22 particles with the Riesz repulsion 1/r⁶ in a periodic 2D cell

22 identical classical particles lie in a periodic cell of area 22, which is a square. They and their images interact by v(r) = 1/r⁶. Enclose e₀, the least value of the energy per particle e.

Bounds, including those on the frustration, are rounded outwards (lower ones down, upper ones up). Gaps come from the printed bounds.

The edges are 4.69, 4.69, and the wave exp(2πik·x) with indices (n₁ n₂) has k² = q/22, where q = n₁² + n₂². Take Ewald's split v = s + w with s = ∫ exp(−τr²) τ² dτ/Γ(3) over τ > π, and let a hat denote the Fourier transform. Then e = b + ½ Σ s(r) + ½ Σ m ŵ(k). The first sum is over a particle's partners and images, averaged over particles, and the second over k ≠ 0, with m = |Σ exp(2πik·x)|²/484. The constant is b = [ŵ(0) − w(0)]/2 = 1.2919. Both sums are nonnegative, so e₀ ≥ 1.291.

A Bravais lattice fits if its reciprocal basis has integer indices with determinant ±22. The best found are:
basis | q | first three r (partners) | ½ Σ s | ½ Σ m ŵ | e, at most
(4 −2) (1 5) | 20, 26 | 0.953 (2), 1.087 (2), 1.243 (2) | 0.817 | 0.241 | 2.350
(4 2) (3 −4) | 20, 25 | 0.953 (2), 1.066 (2), 1.297 (2) | 0.840 | 0.246 | 2.378
(1 4) (5 −2) | 17, 29 | 0.879 (2), 1.148 (2), 1.348 (2) | 1.32880 | 0.31934 | 2.941
(3 2) (2 −6) | 13, 40 | 0.769 (2), 1.348 (2), 1.365 (2) | 3.49 | 0.57 | 5.36
The best of 304 numerical descents is lower by 0.136. A particle's nearest partners average 0.36 at 0.97–0.98, 1.09 at 1.00–1.01, 1.27 at 1.02–1.05, 0.55 at 1.06–1.07, 1.18 at 1.08–1.10 and 0.36 at 1.11–1.12, and its verified energy gives e₀ ≤ 2.214.

Following Delsarte and Yudin, move a function g(x) = Σ g_k cos(2πk·x)/22 from the first sum to the second. Both stay nonnegative if g lies below s summed over images and g_k ≥ −ŵ(k), and the bound rises by [g₀ − g(0)]/2. Linear programs find g, and Taylor bounds on boxes prove the inequality. Gaps are relative to the 0.922 between b and the upper bound. Unused waves have g_k = 0, so their ½ Σ m ŵ is dropped, which is listed for the best trial on the same scale. The relaxed (dual) optimum can give an unused wave an impossible m ≤ −0.002, and the first with k² < 5.5 is named.
q up to | waves | lower bound | gap | dropped | violated | seconds
5 | 20 | 1.385 | 90% | 24% | m(2 2) = −0.75 | 0.2
13 | 44 | 1.815 | 43% | 22% | m(4 1) = −0.15 | 0.2
20 | 68 | 1.858 | 39% | 17% | m(5 0) = −0.080 | 0.2
49 | 148 | 2.072 | 15% | under 0.1% | m(6 4) = −0.16 | 0.3
73 | 232 | 2.086 | 14% | under 0.1% | m(7 5) = −0.10 | 0.5
109 | 348 | 2.086 | 14% | under 0.1% | m(10 4) = −0.11 | 0.3
So 2.086 ≤ e₀ ≤ 2.214.

Some waves of the best certificate, with m averaged over those related by symmetry (uncertified; 0 means zero within the solvers' tolerance):
indices | number | q | k | ŵ | ŵ + g_k | m, relaxed | m, trial
(1 0) | 4 | 1 | 0.213 | 6.00 | 9.52 | 0 | 0.0003
(1 1) | 4 | 2 | 0.302 | 4.76 | 7.67 | 0 | 0.00062
(2 0) | 4 | 4 | 0.426 | 3.10 | 5.05 | 0 | 7×10⁻⁵
(2 1) | 8 | 5 | 0.477 | 2.52 | 4.08 | 0 | 0.00036
(2 2) | 4 | 8 | 0.603 | 1.40 | 2.10 | 0 | 0.00037
(3 0) | 4 | 9 | 0.640 | 1.16 | 1.66 | 0 | 5×10⁻⁵
(3 1) | 8 | 10 | 0.674 | 0.965 | 1.30 | 0 | 0.0003
(3 2) | 8 | 13 | 0.769 | 0.559 | 0.568 | 0 | 0.0042
(4 0) | 4 | 16 | 0.853 | 0.329 | 0.226 | 0 | 0.00030
(4 1) | 8 | 17 | 0.879 | 0.276 | 0.125 | 0 | 0.0094
(3 3) | 4 | 18 | 0.905 | 0.232 | 0.080 | 0 | 0.032
(4 2) | 8 | 20 | 0.953 | 0.164 | 0 | 0.032 | 0.043
(4 3) | 8 | 25 | 1.066 | 0.0706 | 0 | 0.30 | 0.26
(5 0) | 4 | 25 | 1.066 | 0.0706 | 0 | 0.13 | 0.097
(5 1) | 8 | 26 | 1.087 | 0.0598 | 0 | 0.27 | 0.18
(5 2) | 8 | 29 | 1.148 | 0.0364 | 0 | 0.084 | 0.15
(4 4) | 4 | 32 | 1.206 | 0.0222 | 0.028 | 0 | 0.014
(5 3) | 8 | 34 | 1.243 | 0.0160 | 0.036 | 0 | 0.0058
(6 0) | 4 | 36 | 1.279 | 0.0116 | 0.060 | 0 | 0.028
(6 1) | 8 | 37 | 1.297 | 0.00987 | 0.062 | 0 | 0.025
Over all waves, and from unrounded values, the trial's ½ Σ (ŵ + g_k) m is 51% of the gap, with 8% from (3 2), and its pairs' s − g is the rest.

The infinite triangular crystal has e = 2.071. This cell provably frustrates it, by between 0.015 and 0.15 per particle.